Weighted Anderson clusters for a spin-(½, ½, 1, ½, 2) Heisenberg strip with five sites, two triangles, one square and one pendant spin per cell

Each cell n ∈ ℤ has spins aₙ, bₙ, cₙ, dₙ and fₙ of lengths ½, ½, 1, ½ and 2 (ħ = 1), and

H = Σₙ [−aₙ·bₙ − aₙ·cₙ − cₙ·aₙ₊₁ − aₙ·dₙ − dₙ·aₙ₊₁ − bₙ·dₙ − dₙ·bₙ₊₁ + cₙ·fₙ].

Bound the ground-state energy per cell, e, by sharing each coupling among its copies in a finite cluster, equally and then optimally.

Gaps and percentage ranges come from the printed, rounded bounds, and the ranges are rounded outwards (lower ends down, upper ends up).

If the translates of K add up to H, then e is at least K's lowest level. All bounds are verified and rounded outwards. On the consecutive sites a₁, b₁, c₁, d₁, f₁, a₂, b₂ (written a₁…b₂), equal shares give

K = −(1/2) (a₁·b₁ + a₂·b₂) − a₁·c₁ − c₁·a₂ − a₁·d₁ − d₁·a₂ − b₁·d₁ − d₁·b₂ + c₁·f₁.

The lowest sectors of K begin at −4.480 for total spin ½ (15 multiplets), −5.1072 for 3/2 (25), −4.827 for 5/2 (25) and −4.301 for 7/2 (16). So e ≥ −5.108.

On a₁…c₂, equal shares give

K = −(1/2) (a₁·b₁ + a₂·b₂ + a₁·c₁ + a₂·c₂) − c₁·a₂ − a₁·d₁ − d₁·a₂ − b₁·d₁ − d₁·b₂ + c₁·f₁.

The lowest sectors of K begin at −4.687 for total spin ½ (40 multiplets), −4.885 for 3/2 (65), −5.101 for 5/2 (66) and −4.857 for 7/2 (47). So e ≥ −5.101.

The lowest multiplet has ⟨a₁·c₁⟩ = 0.437 and ⟨a₂·c₂⟩ = 0.477. To first order, moving part of a negative coupling to a copy with a lower mean raises the level. Optimizing and rounding gives

K = −0.5 a₁·b₁ − 0.5 a₂·b₂ − 0.75 a₁·c₁ − 0.25 a₂·c₂ − c₁·a₂ − a₁·d₁ − d₁·a₂ − b₁·d₁ − d₁·b₂ + c₁·f₁.

The lowest sectors of K begin at −4.864 for total spin ½, −4.965 for 3/2, −5.096 for 5/2 and −4.832 for 7/2. So e ≥ −5.096.

Matrix-product states of bond dimension χ give e ≤ −4.843 (χ = 2), −4.990 (χ = 4), −5.005 (χ = 8), −5.011 (χ = 16) and −5.012 (χ = 32 to 48). For 8 of the 11 clusters tried, picked by their results, the table has the lower bound with equal shares, that level's total spin, and the bound with optimized shares. A gap is the distance to −5.012 as a fraction of |e| ≈ 5.012.

cluster | spins | states | equal shares | total spin | gap | optimized | gap | time
a₁…b₂ | 7 | 480 | −5.108 | 3/2 | 1.9% | −5.108 | 1.9% | 0.02 s
a₁…c₂ | 8 | 1440 | −5.101 | 5/2 | 1.8% | −5.096 | 1.7% | 0.08 s
b₁…d₂ | 8 | 1440 | −5.138 | 5/2 | 2.5% | −5.137 | 2.5% | 0.05 s
d₁…a₃ | 8 | 2400 | −5.113 | degenerate | 2.0% | −5.113 | 2.0% | 0.07 s
f₁…b₃ | 8 | 2400 | −5.108 | degenerate | 1.9% | −5.108 | 1.9% | 0.03 s
c₁…f₂ | 8 | 3600 | −5.095 | 0 | 1.7% | −5.095 | 1.7% | 0.04 s
a₁…d₂ | 9 | 2880 | −5.093 | 3 | 1.6% | −5.087 | 1.5% | 0.2 s
a₁…f₂ | 10 | 14400 | −5.075 | 1 | 1.3% | −5.060 | 0.96% | 0.6 s

So −5.060 ≤ e ≤ −5.012. The lower bound comes from the row a₁…f₂, whose shares are listed below. The cluster b₁…d₂, which cuts a₁·b₁, a₁·c₁, a₁·d₁, d₀·b₁ on the left and c₂·a₃, d₂·a₃, d₂·b₃, c₂·f₂ on the right, leaves an optimized gap of 0.125, which is 1.5 times the 0.083 of c₁…f₂, which cuts a₁·c₁, a₁·d₁, b₁·d₁ on the left and c₂·a₃, d₂·a₃, d₂·b₃ on the right.

On a₁…f₂, the rounded shares below, listed from left to right, prove e ≥ −5.060. At the optimum, some state of the lowest level gives all copies of a term one mean. The means are uncertified.

term | copies' means at equal shares | new shares | common mean at the optimum | trial state
aₙ·bₙ | 0.25, 0.25 | −0.01, −0.99 | 0.247 | 0.246
aₙ·cₙ | 0.47, 0.41 | −0.17, −0.83 | 0.441 | 0.427
cₙ·aₙ₊₁ | 0.46 | −1 | 0.443 | 0.427
aₙ·dₙ | 0.25, 0.24 | −0.24, −0.76 | 0.248 | 0.244
dₙ·aₙ₊₁ | 0.25 | −1 | 0.246 | 0.244
bₙ·dₙ | 0.25, 0.25 | −1.46, 0.46 | 0.249 | 0.248
dₙ·bₙ₊₁ | 0.25 | −1 | 0.250 | 0.248
cₙ·fₙ | −2.90, −2.98 | 0.59, 0.41 | −2.936 | −2.928

The classical energy is −4.25, so fluctuations deepen it by 17.9 to 19.1%. Linear spin-wave theory gives −4.9401, above [−5.060, −5.012].

With coupling J on cₙ·fₙ, the cluster a₁…c₂ has these rounded best shares. The upper bounds use χ ≤ 16.

J | equal-share bound | shares of aₙ·bₙ | aₙ·cₙ | e ≥ | e ≤
0.25 | −2.919 | −0.5, −0.5 | −0.6, −0.4 | −2.918 | −2.872
0.5 | −3.634 | −0.5, −0.5 | −0.7, −0.3 | −3.632 | −3.566
1.5 | −6.586 | −0.5, −0.5 | −0.75, −0.25 | −6.579 | −6.484
2 | −8.077 | −0.5, −0.5 | −0.75, −0.25 | −8.069 | −7.967